Quantum energy of scalar vibrations on the dice lattice at T = 1/2

The infinite dice lattice has sites A, B and C in each cell (r₁,r₂). The bonds are A–B, A–B(−1,0), A–B(0,−1), B–C, B–C(−1,0), B–C(0,−1) and their translates, where a bare letter means cell 0. Each site has one displacement u, with mass 2 on A, C and 1 on B and a pinning energy (1/2)u². Bonds have energy ½κ(u − u′)², with κ = 1 on every bond. With ħ and Boltzmann's constant 1, bound W, the excess of the quantum over the classical mean energy per mode.

Bounds are rounded outwards (lower ones down, upper ones up), and the gaps between them come from the printed numbers.

W is the mean of g = T(y coth y − 1), y = √x, over the eigenvalues x = ω² of D, the matrix of force constants with each row divided by the mass of its site. As a sum of 2Tx/(x + ν²) over Matsubara frequencies ν, g(x) has derivatives of alternating sign. The absolute entries of D map the site weights (1, 4, 1) to (8, 34, 8), at most 17/2 times as much, so x ≤ 17/2, and pinning gives x ≥ 1/2.

Each of the two sites A and C has three springs to mass 1, so Dᵢᵢ = 2 and (D²)ᵢᵢ = 2² + 3×1/2 = 11/2.
Site B has six springs to mass 2, so Dᵢᵢ = 7 and (D²)ᵢᵢ = 7² + 6×1/2 = 52.

For k = 0, 1, …, the moments mₖ = ⟨xᵏ⟩ begin 1, 11/3, 21, 440/3, 1089, 24701/3, 62676, 1436915/3. The means of (17/2 − x)xᵏ begin 29/6, 61/6, 191/6, 473/3, 6137/6, 43861/6. Those of (x − 1/2)xᵏ begin 19/6, 115/6, 817/6, 3047/3, 46135/6, 351355/6, and with both factors 31/4, 107/4, 567/4, 944.

A Gauss, Radau or Lobatto rule replaces the spectrum by a few weighted nodes with the same moments up to order K, fixing none, one or both ends of x's range as nodes. The others are the roots of a polynomial that is orthogonal under the weight which vanishes at those ends. The rule integrates a Hermite interpolant of g, whose remainder has one sign, so rules with a node at 1/2 give lower bounds and the others upper bounds.
K = 1: Lobatto gives (29/48) g(1/2) + (19/48) g(17/2) ≈ 0.0487 + 0.3825, so W ≥ 0.431.
   Gauss gives g(11/3), so W ≤ 0.500.
K = 2: Radau gives (272/633) g(1/2) + (361/633) g(115/19) ≈ 0.03467 + 0.42669, so W ≥ 0.4613.
   Radau gives (841/1113) g(61/29) + (272/1113) g(17/2) ≈ 0.2339 + 0.2362, so W ≤ 0.4701.
K = 3: Lobatto gives (101/366) g(1/2) + 0.5201 g(107/31) + (383/1878) g(17/2) ≈ 0.02226 + 0.24719 + 0.19707, so W ≥ 0.4665.
   Gauss, from the roots of 68x² − 627x + 871, gives 0.662347 g(1.70410) + 0.337653 g(7.51649) ≈ 0.169710 + 0.297895, so W ≤ 0.4677.
K = 4: Radau, from the roots of 2x² − 19x + 29, gives (1/15) g(1/2) + 0.6075388 g((19 − √129)/4) + 0.3257945 g((19 + √129)/4) ≈ 0.0053788 + 0.1725802 + 0.2895148, so W ≥ 0.467473.
   Radau, from the roots of 606x² − 5261x + 7075, gives 0.6489174 g(1.663583) + 0.2679121 g(7.017935) + (383/4605) g(17/2) ≈ 0.1626782 + 0.2244787 + 0.0803694, so W ≤ 0.467527.
K = 5: Lobatto, from the roots of 6128x² − 56387x + 82543, gives 0.046448 g(1/2) + 0.6190908 g(1.826376) + 0.293526 g(7.37516) + 0.0409353 g(17/2) ≈ 0.003747 + 0.168879 + 0.255309 + 0.039557, so W ≥ 0.467492.
   Gauss, from the roots of 383x³ − 4833x² + 16621x − 15624, gives 0.5825382 g(1.560646) + 0.1020043 g(3.423920) + 0.3154575 g(7.634233) ≈ 0.1377850 + 0.0481524 + 0.2815621, so W ≤ 0.467500.

Gaps are relative to the last row's midpoint, W ≈ 0.467.
K | W ≥ | W ≤ | gap/W
6 | 0.46749396 | 0.46749480 | 0.00018%
7 | 0.46749440 | 0.46749453 | 2.8×10⁻⁵%
These rules and 20 exact moments took 0.05 s. The Wigner–Kirkwood series begins 11/18 − 7/30 + 88/567 − 121/1050 ≈ 0.4177. Over a range of T, K = 7 gives:
T | W ≥ | W ≤
2 | 0.149276 | 0.149277
1 | 0.280482 | 0.280483
1/2 | 0.467494 | 0.467495
1/4 | 0.648927 | 0.648951
1/8 | 0.76838 | 0.76857

Taking diagonal elements on C alone, with moments 1, 2, 11/2, 49/2, 157, 2329/2, …, bounds its kinetic energy per coordinate: 0.394267878 ≤ ⟨p²/2m⟩ ≤ 0.394267896, where classically it is 1/4.